Positive kernels for the spin-1 chain with Heisenberg couplings 3/(4r² − 1)

Each site n ∈ ℤ has a spin Sₙ of length 1 (ħ = 1), and

H = Σₙ Σᵣ J(r) Sₙ·Sₙ₊ᵣ,

with J(r) = 3/(4r² − 1) for every r ≥ 1. Bound the ground-state energy per site, e, with no cut-off on the range.

Bounds are rounded outwards (lower ones down, upper ones up), and each term of a lower bound, such as the self-energy, is rounded down. Gaps and percentages come from the printed numbers.

For a block of ℓ adjacent spins with total spin T, let Q(ℓ) = T² ≥ 0. Summed over positions, it holds each pair at distance r < ℓ with weight 2(ℓ − r), and each Sₙ² with weight ℓ. Since J = 1, 1/5, 3/35, 1/21, 1/33, 3/143, … is convex, the numbers a(ℓ) = [J(ℓ − 1) − 2J(ℓ) + J(ℓ + 1)]/2 are positive: a(4) = 4/385, a(5) = 4/1001, a(6) = 4/2145, a(7) ≈ 0.000987, …. Per site, the sum of a(ℓ)Q(ℓ) over ℓ ≥ 4 is ½G(0) Sₙ² + Σᵣ G(r) Sₙ·Sₙ₊ᵣ, where G equals J for r ≥ 3 and continues inwards along a straight line, G(2) = 13/105, G(1) = 17/105 and G(0) = 1/5. G is called a positive kernel because this operator is nonnegative.

Taking that operator out of H leaves J − G = 88/105 at r = 1 and 8/105 at r = 2, and the self-energy −(1/10) Sₙ² = −1/5. Apart from that constant, this is the sum of the translates of

K = (44/105) (S₁·S₂ + S₂·S₃) + (8/105) S₁·S₃,

and so at least K's lowest level per site. The sectors of K begin at −32/35 ≈ −0.914 for total spin 0 (1 multiplet), −124/105 ≈ −1.1810 for 1 (3), −12/35 ≈ −0.343 for 2 (2) and 32/35 ≈ 0.914 for 3 (1). So e ≥ −1.181 − 0.2 = −1.381.

A matrix-product state of bond dimension 24, with blocks of over 49 spins bounded piecewise by Cauchy–Schwarz, gives e ≤ −1.289. It has ⟨Q(4)⟩ = 1.43, ⟨Q(5)⟩ = 1.70, ⟨Q(6)⟩ = 1.52, ⟨Q(7)⟩ = 1.66 and ⟨Q(12)⟩ = 1.59. Its Σ a(ℓ)⟨Q(ℓ)⟩ over 4 ≤ ℓ ≤ 49 is 0.029, which is 32% of the gap from −1.289 down to −1.381.

Using only blocks with ℓ ≥ 6 gives G(0), …, G(4) ≈ 0.07692, 0.0676, 0.0583, 0.04895, 0.0396, so J − G ≈ 0.9324, 0.1417, 0.0368, 0.0080. Sharing each remaining term unevenly among its copies on five spins gives

K = 0.15 S₁·S₂ + 0.3162 S₂·S₃ + 0.3162 S₃·S₄ + 0.15 S₄·S₅ + 0.05 S₁·S₃ + 0.0417 S₂·S₄ + 0.05 S₃·S₅ + 0.0184 S₁·S₄ + 0.0184 S₂·S₅ + 0.008 S₁·S₅.

The lowest sectors of K begin at −1.199 for total spin 0, −1.2439 for 1, −1.018 for 2 and −0.707 for 3. So e ≥ −1.2439 − 0.0770 (self-energy) − 0.0002 (rounding of the couplings) = −1.3211.

Below, couplings that fit in a cluster are bounded by minimizing over density matrices with equal left and right marginals. The longer ones are each set to their least value, −2 J(r), or absorbed in a kernel that equals J at those distances. It is the straight line, or an optimized one that may hold any squares of weighted sums of 25 adjacent spins. A gap is the distance to −1.289 as a fraction of |e| ≈ 1.289.

spins | ΣJ beyond the cluster | bond by bond | gap | straight line | gap | optimized | gap | its time
3 | 0.30 | −1.90001 | 47% | −1.381 | 7.1% | −1.368 | 6.1% | 0.08 s
4 | 0.21 | −1.858 | 44% | −1.381 | 7.1% | −1.368 | 6.1% | 0.1 s
5 | 0.17 | −1.631 | 27% | −1.320 | 2.4% | −1.316 | 2.1% | 0.1 s
6 | 0.14 | −1.614 | 25% | −1.320 | 2.4% | −1.316 | 2.1% | 0.3 s
7 | 0.12 | −1.524 | 18% | −1.302 | 1.0% | −1.300 | 0.85% | 3 s

Altogether −1.300 ≤ e ≤ −1.289. The lower bound comes from the table's optimized entry for seven spins, by a separate certificate that is not printed. On seven spins the optimized kernel leaves a gap of 0.011, 21 times smaller than the 0.235 from bounding far bonds one by one. The kernels there, and the uncertified means of Sₙ·Sₙ₊ᵣ, are:

r | J | straight-line G | optimized G | mean with the optimized G | in the trial state
0 | – | 0.041 | 0.041 | – | –
1 | 1.0 | 0.037 | 0.039 | −1.414 | −1.398
2 | 0.20 | 0.033 | 0.037 | 0.764 | 0.694
3 | 0.086 | 0.030 | 0.033 | −0.626 | −0.478
4 | 0.048 | 0.026 | 0.029 | 0.553 | 0.318
5 | 0.030 | 0.023 | 0.024 | −0.626 | −0.230
6 | 0.021 | 0.019 | 0.020 | 0.764 | 0.164